Four protons and five neutrons in the 0h11/2 shell with a schematic force: bounds on the lowest I = 5/2, T = 1/2 level

Four protons and five neutrons occupy one j = 11/2 orbit, a finite basis of 24 states. In MeV,
H = −n₀ − 3 n₁ + 2 n₂ − 2 n₃ − n₅ + 2 n₆ − 3 n₈ + 2 n₉ + 2 n₁₀,
where n_J counts the pairs of angular momentum J = 0, …, 11 (isospin 1 for even J, 0 for odd). Bound E, the lowest of the 282 levels with total spin I = 5/2 and isospin T = 1/2.

Bounds are rounded outwards (lower ones down, upper ones up), and the certificate's collected terms down. Gaps and percentages come from the printed numbers.

⟨H⟩ depends only on the mean n_J ≥ 0, so minimizing it under any conditions that every state obeys bounds E from below. There are 9·8/2 = 36 pairs, so E ≥ 36·(−3) = −108. Written as a sum over pairs, T² fixes Y = n₀ + n₂ + n₄ + n₆ + n₈ + n₁₀ at T(T + 1)/2 + 3·9·7/8 = 24. Likewise I² fixes X = 2 n₁ + 6 n₂ + 12 n₃ + 20 n₄ + 30 n₅ + 42 n₆ + 56 n₇ + 72 n₈ + 90 n₉ + 110 n₁₀ + 132 n₁₁ at I(I + 1) + 9·7·j(j + 1) = 35/4 + 9009/4 = 2261. These sum rules give −96.26, at n₁ ≈ 8.08, n₈ = 24 and n₁₁ ≈ 3.92.

The square of the rank-k multipole operator (k = 2, …, 11) can't be negative. Recoupled into pairs, it is G_k = 9 + 2 Σ R_k(J) n_J ≥ 0, with R_k(J) = −12(−1)^J{11/2 11/2 J; 11/2 11/2 k} (a 6j symbol). The isovector one (k ≥ 1) is G′_k = 27 + 2 (Σ_(J even) − 3 Σ_(J odd)) R_k(J) n_J ≥ 0. The SO(5) quasi-spin Casimir gives n₀ = [(9 − v)(21 − v)/4 + t(t + 1) − 3/4]/12 at seniority v and reduced isospin t. State counting allows (v, t) = (3, 3/2), (3, 1/2), (5, 5/2), (5, 3/2) and (5, 1/2), with n₀ = 5/2, 9/4, 2, 19/12 and 4/3, and three more, down to 0, so n₀ ≤ 5/2.

Of these 22 inequalities the minimum violates seven. Each step imposes the violated one that raises the bound most. Only the closest runners-up are named, and bounds come from the unrounded minima.
1. G₇ = 9 − (461890 n₀ + 100130 n₁ − 204782 n₂ − 132430 n₃ + 127585 n₄ + 135185 n₅ − 114855 n₆ − 107031 n₇ + 182055 n₈ − 102985 n₉ + 27775 n₁₀ − 3025 n₁₁)/230945 is −13.4 there. Imposing G₇ ≥ 0 gives E ≥ −67.86, at n₂ ≈ 3.55, n₃ ≈ 6.80, n₈ ≈ 20.45 and n₁₁ ≈ 5.20. In its place, G′₂ (which was −56) would give −82.92, G′₁₁ (which was −14) would give −91.94 and G₈ (which was −2.7) would give −92.32.
2. G₆ = 9 + (4862 n₀ + 2006 n₁ − 1258 n₂ − 2210 n₃ − 425 n₄ + 1651 n₅ + 1203 n₆ − 1209 n₇ − 1335 n₈ + 1885 n₉ − 803 n₁₀ + 121 n₁₁)/2431 is −9.99 there. Imposing G₆ ≥ 0 gives E ≥ −56.99, at n₁ ≈ 2.18, n₃ ≈ 4.83, n₆ ≈ 6.25, n₈ ≈ 17.75 and n₁₁ ≈ 4.99. In its place, G′₂ (which was −29) would give −63.68 and G₈ (which was −3.8) would give −65.18.
3. G₈ = 9 + (92378 n₀ − 646 n₁ − 47158 n₂ + 4522 n₃ + 36499 n₄ − 15485 n₅ − 25365 n₆ + 36411 n₇ − 22287 n₈ + 7681 n₉ − 1463 n₁₀ + 121 n₁₁)/46189 is −2.54 there. Imposing G₈ ≥ 0 gives E ≥ −53.94, at n₁ ≈ 2.238, n₃ ≈ 2.626, n₆ ≈ 6.006, n₇ ≈ 3.483, n₈ ≈ 17.994 and n₁₁ ≈ 3.653. In its place, G′₂ (which was −40) would give −54.21.
4. G′₂ = 27 + (10010 n₀ − 27510 n₁ + 7562 n₂ − 15990 n₃ + 2690 n₄ + 210 n₅ − 2590 n₆ + 13314 n₇ − 5110 n₈ + 12090 n₉ − 550 n₁₀ − 18150 n₁₁)/5005 is −19.2 there. Imposing G′₂ ≥ 0 gives E ≥ −53.13, at n₁ ≈ 1.13, n₃ ≈ 3.55, n₆ ≈ 4.24, n₇ ≈ 2.34, n₈ ≈ 19.76, n₉ ≈ 4.09 and n₁₁ ≈ 0.875. In its place, G₂ (which was −4.3) would give −53.65.
5. G₂ = 9 + (10010 n₀ + 9170 n₁ + 7562 n₂ + 5330 n₃ + 2690 n₄ − 70 n₅ − 2590 n₆ − 4438 n₇ − 5110 n₈ − 4030 n₉ − 550 n₁₀ + 6050 n₁₁)/5005 is −11.8 there. Imposing G₂ ≥ 0 gives E ≥ −48.18, at n₀ ≈ 1.138, n₂ ≈ 2.657, n₃ ≈ 4.542, n₆ ≈ 1.661, n₇ ≈ 0.1168, n₈ ≈ 18.543, n₉ ≈ 4.522 and n₁₁ ≈ 2.819.
6. G′₇ = 27 − (461890 n₀ − 300390 n₁ − 204782 n₂ + 397290 n₃ + 127585 n₄ − 405555 n₅ − 114855 n₆ + 321093 n₇ + 182055 n₈ + 308955 n₉ + 27775 n₁₀ + 9075 n₁₁)/230945 is −0.848 there. Imposing G′₇ ≥ 0 gives E ≥ −48.17, at n₀ ≈ 1.09, n₁ ≈ 0.170, n₂ ≈ 2.71, n₃ ≈ 4.24, n₆ ≈ 1.71, n₇ ≈ 0.414, n₈ ≈ 18.50, n₉ ≈ 4.29 and n₁₁ ≈ 2.89.
Now all 22 hold. For a certificate, subtract the conditions with rounded multipliers, collect terms, and give all 36 pairs the lowest coefficient:
H ≥ H − 2.997 G₇ − 1.404 G₆ − 0.6454 G₈ − 0.2114 G′₂ − 0.4198 G₂ − 0.006962 G′₇ − 2.154 (Y − 24) − 0.02011 (X − 2261)
≥ 42.0731 − 2.5073 n₀ − 2.5066 n₁ − 2.5066 n₂ − 2.5065 n₃ − 1.5005 n₄ − 0.6014 n₅ − 2.5063 n₆ − 2.5061 n₇ − 2.5071 n₈ − 2.5057 n₉ − 1.4513 n₁₀ − 2.5060 n₁₁
≥ 42.0731 − 36·2.5073 ≥ −48.19. The unrounded certificate, which isn't printed, proves the stronger −48.17.
Leaving out one group at a time, the linear program falls to −68.41 without the odd-rank G_k, to −63.52 without the even-rank G_k and to −53.10 without the G′_k, and can spare seniority.

Trial states in this sector bound E from above. One of greatest G₂, with n_J ≈ 0.88, 0.94, 4.37, 1.62, 4.77, 1.53, 3.76, 1.37, 2.26, 1.52, 7.95, 5.02, gives E ≤ 20.00. The best I = 5/2, T = 1/2 vector in 17,270 determinants (1 s), with n_J ≈ 1.00, 0.72, 2.73, 0.87, 2.56, 0.93, 3.89, 2.77, 11.91, 2.80, 1.90, 3.91, gives E ≤ −18.93. The best vector's excess of 29.26 MeV over −48.19 comes from the certificate's terms (multiplier times value in the unrounded state), led by 2.997·2.54 for G₇ (26%), 1.404·5.31 for G₆ (25%), 0.6454·4.72 for G₈ (10%), 0.2114·13.4 for G′₂ (10%) and 1.0068·2.56 for n₄ (9%).

For O of the form a†a†a† (T1) or a†a†a (T2), the three-body terms of O†O + OO† ≥ 0 cancel, which leaves 61 matrix conditions on the n_J, of size ≤ 12. Step 6 violates 32, above all T2 at rank 9/2 and isospin 1/2. That one implies −4 n₀ + 9 n₁ + n₂ − 17 n₃ + 25 n₄ + 56 n₅ + 32 n₆ + 35 n₇ − 15 n₈ − 8 n₉ − 7 n₁₀ + 20 n₁₁ ≥ 0, where step 6 has −257, and this cut alone gives −48.10. With all 61, a minimum (uncertified) has n_J ≈ 1.32, 1.17, 3.60, 0.56, 0.51, 0.25, 3.38, 3.06, 15.18, 2.66, 0.00, 4.29.
conditions | E ≥ | gap | time
sum rules | −96.26 | 267% | <1 ms
linear program | −48.17 | 101% | 4 ms
+ T1 | −47.59 | 99% | 40 ms
+ T2 | −32.47 | 47% | 90 ms
Gaps to the upper bound are shares of the 29.00 MeV of binding below 10.07, the mean energy of all T = 1/2 states. So −32.47 ≤ E ≤ −18.93 MeV, with the lower bound from the T2 row, whose own certificate isn't printed.

For 9 nucleons and I = 5/2, each isospin has its own value of Y, and so its own two lower bounds and upper bound:
T | levels | linear program | + T1, T2 | E ≤
1/2 | 282 | −48.17 | −32.47 | −18.93
3/2 | 251 | −44.91 | −28.68 | −14.78
5/2 | 94 | −37.61 | −22.28 | −9.09
7/2 | 16 | −24.10 | −13.10 | −0.42
9/2 | 1 | −4.76 | 1.53 | 10.57
The best trial state has T = 1/2, but these figures don't exclude T = 3/2 or 5/2 as the lowest.